Bottom of the lowest band, from local energies, in a hexagonal lattice with plane group p3

A particle in the infinite continuum has H = −∇² + V, where

V = −0.2 C₁ + 0.2 C₂ − 0.1 C₃
C₁ = cos(2x − y) + cos(x − 2y) + cos(x + y)
C₂ = sin(2x − y) − sin(x − 2y) − sin(x + y)
C₃ = sin 2x − sin 2y − sin(2x − 2y)

The coordinates are the phases bᵢ·r of the cell's reciprocal basis, so ∇² = ∂x² + ∂x∂y + ∂y², with energies in units of ħ²b₁²/2m. Reciprocal vectors G = (h, j) have integer entries, and |G|² = h² + hj + j². Bound the least energy E₀, which is measured from V's mean.

Bounds are rounded outwards (lower ones down, upper ones up). Percentages come from the printed numbers.

Term by term V ≥ −(0.2×3 + 0.2×3 + 0.1×3) = −1.5, and subdividing the cell proves V ≥ v = −0.86. To improve on E₀ ≥ −0.86, write H = (∇ + ∇S)†·(∇ + ∇S) + ε, with S real and periodic. Here ε = V + ∇²S − |∇S|² is the local energy of exp(−S). The first term is nonnegative and annihilates exp(−S), so min ε ≤ E₀ ≤ max ε (Barta).

Build S from C₁, C₂ and C₃. Each symmetrized wave C below has −∇²C = tC, so its coefficient in ∇Cᵢ·∇Cⱼ is that in CᵢCⱼ times (tᵢ + tⱼ − t)/2.

wave | t | size at most
C₁ | 3 | 3
C₂ | 3 | 3
C₃ | 4 | 3
C₄ = sin x − sin y − sin(x − y) | 1 | 3
C₅ = cos 2x + cos 2y + cos(2x − 2y) | 4 | 3
C₆ = cos(3x − y) + cos(2x − 3y) + cos(x + 2y) | 7 | 3
C₇ = sin(3x − y) − sin(2x − 3y) − sin(x + 2y) | 7 | 3
C₈ = cos(3x − 2y) + cos(2x + y) + cos(x − 3y) | 7 | 3
C₉ = sin(3x − 2y) − sin(2x + y) − sin(x − 3y) | 7 | 3
C₁₀ = cos 3x + cos 3y + cos(3x − 3y) | 9 | 3
C₁₁ = cos(4x − 2y) + cos(2x − 4y) + cos(2x + 2y) | 12 | 3
C₁₂ = sin(4x − 2y) − sin(2x − 4y) − sin(2x + 2y) | 12 | 3
C₁₃ = cos(4x − y) + cos(3x − 4y) + cos(x + 3y) | 13 | 3
C₁₄ = sin(4x − y) − sin(3x − 4y) − sin(x + 3y) | 13 | 3
C₁₅ = cos(4x − 3y) + cos(3x + y) + cos(x − 4y) | 13 | 3
C₁₆ = sin(4x − 3y) − sin(3x + y) − sin(x − 4y) | 13 | 3
C₁₇ = cos 4x + cos 4y + cos(4x − 4y) | 16 | 3

C₁² = 3/2 + C₁ + C₁₀ + (1/2) C₁₁, so |∇C₁|² = 9/2 + (3/2) C₁ − (3/2) C₁₀ − (3/2) C₁₁
C₁C₂ = −C₂ + (1/2) C₁₂, so ∇C₁·∇C₂ = −(3/2) C₂ − (3/2) C₁₂
C₁C₃ = −C₄ − (1/2) C₇ + (1/2) C₉ + (1/2) C₁₄ − (1/2) C₁₆, so ∇C₁·∇C₃ = −3 C₄ − (3/2) C₁₄ + (3/2) C₁₆
C₂² = 3/2 − C₁ + C₁₀ − (1/2) C₁₁, so |∇C₂|² = 9/2 − (3/2) C₁ − (3/2) C₁₀ + (3/2) C₁₁
C₂C₃ = −(1/2) C₆ + (1/2) C₈ − (1/2) C₁₃ + (1/2) C₁₅, so ∇C₂·∇C₃ = (3/2) C₁₃ − (3/2) C₁₅
C₃² = 3/2 − C₅ + C₁₁ − (1/2) C₁₇, so |∇C₃|² = 6 − 2 C₅ − 2 C₁₁ + 2 C₁₇

For S = s₁C₁ + s₂C₂ + s₃C₃, ε has mean −4.5 s₁² − 4.5 s₂² − 6 s₃², and its terms include C₁ times −0.2 − 3 s₁ − 1.5 s₁² + 1.5 s₂², C₂ times 0.2 − 3 s₂ + 3 s₁s₂ and C₃ times −0.1 − 4 s₃.

The coefficients −1/15, 1/15 and −0.025 would make ∇²S cancel V. Tuned for a term-by-term estimate, S = −0.067 C₁ + 0.062 C₂ − 0.025 C₃ gives
ε = −0.0412485 + 0.0000325 C₁ + 0.001538 C₂ + 0.01005 C₄ + 0.00125 C₅ + 0.0124995 C₁₀ + 0.0022175 C₁₁ − 0.012462 C₁₂ + 0.00465 C₁₃ + 0.005025 C₁₄ − 0.00465 C₁₅ − 0.005025 C₁₆ − 0.00125 C₁₇.
The waves add up to at most 0.18195 in size, so E₀ ≥ −0.2232.

Tuned for the true minimum, S = −0.067 C₁ + 0.054 C₂ − 0.023 C₃ gives
ε = −0.0364965 − 0.0013595 C₁ + 0.027146 C₂ − 0.008 C₃ + 0.009246 C₄ + 0.001058 C₅ + 0.0111075 C₁₀ + 0.0034175 C₁₁ − 0.010854 C₁₂ + 0.003726 C₁₃ + 0.004623 C₁₄ − 0.003726 C₁₅ − 0.004623 C₁₆ − 0.001058 C₁₇.
At (π, π/2), ε ≈ −0.0936, and subdivision proves −0.1059 ≤ ε ≤ 0.100 everywhere.

Since min ε is concave in S, it can be maximized numerically, and then proved by subdivision. The listed waves join S in order of their terms' sizes in the last ε above. The shortfall is measured from the upper end of −0.041318 ≤ E₀ ≤ −0.041317, which Ritz's method and a Schur complement give in 445 fully symmetric functions (the ground state is positive, so it has that symmetry).

waves in S | rounded coefficients of C₁, C₂, C₃ | E₀ ≥ | relative shortfall | time
C₁, C₂ and C₃ | −0.067, 0.054, −0.023 | −0.1058 | 156% | 28 ms
+ C₁₀, C₁₂ | −0.068, 0.060, −0.024 | −0.0755 | 83% | 52 ms
+ C₄, C₁₄, C₁₆ | −0.065, 0.061, −0.024 | −0.0591 | 43% | 56 ms
+ C₅, C₁₁, C₁₃, C₁₅, C₁₇ | −0.066, 0.061, −0.025 | −0.0488 | 18% | 0.1 s
+ C₆, C₇, C₈, C₉ | −0.067, 0.062, −0.025 | −0.0445 | 7.7% | 0.1 s
+ 17 more from the previous row's ε | −0.067, 0.062, −0.025 | −0.04212 | 1.9% | 0.4 s

The dual of the first row minimizes the energy over densities subject only to the uncertainty relation ⟨−∇²⟩ ≥ (9/4) ⟨C₁⟩²/⟨9/2 + (3/2) C₁ − (3/2) C₁₀ − (3/2) C₁₁⟩ and those for other mixtures of C₁, C₂ and C₃. These means are uncertified:

mean of | relaxed density | ground state
C₁ | 0.54 | 0.20
C₂ | −0.23 | −0.16
C₃ | 0.46 | 0.08
−∇² | 0.092 | 0.039

Second-order perturbation theory gives −0.2²×(3/2)/3 − 0.2²×(3/2)/3 − 0.1²×(3/2)/4 ≈ −0.04375, which is provably too low, by about 5.9% of |E₀|.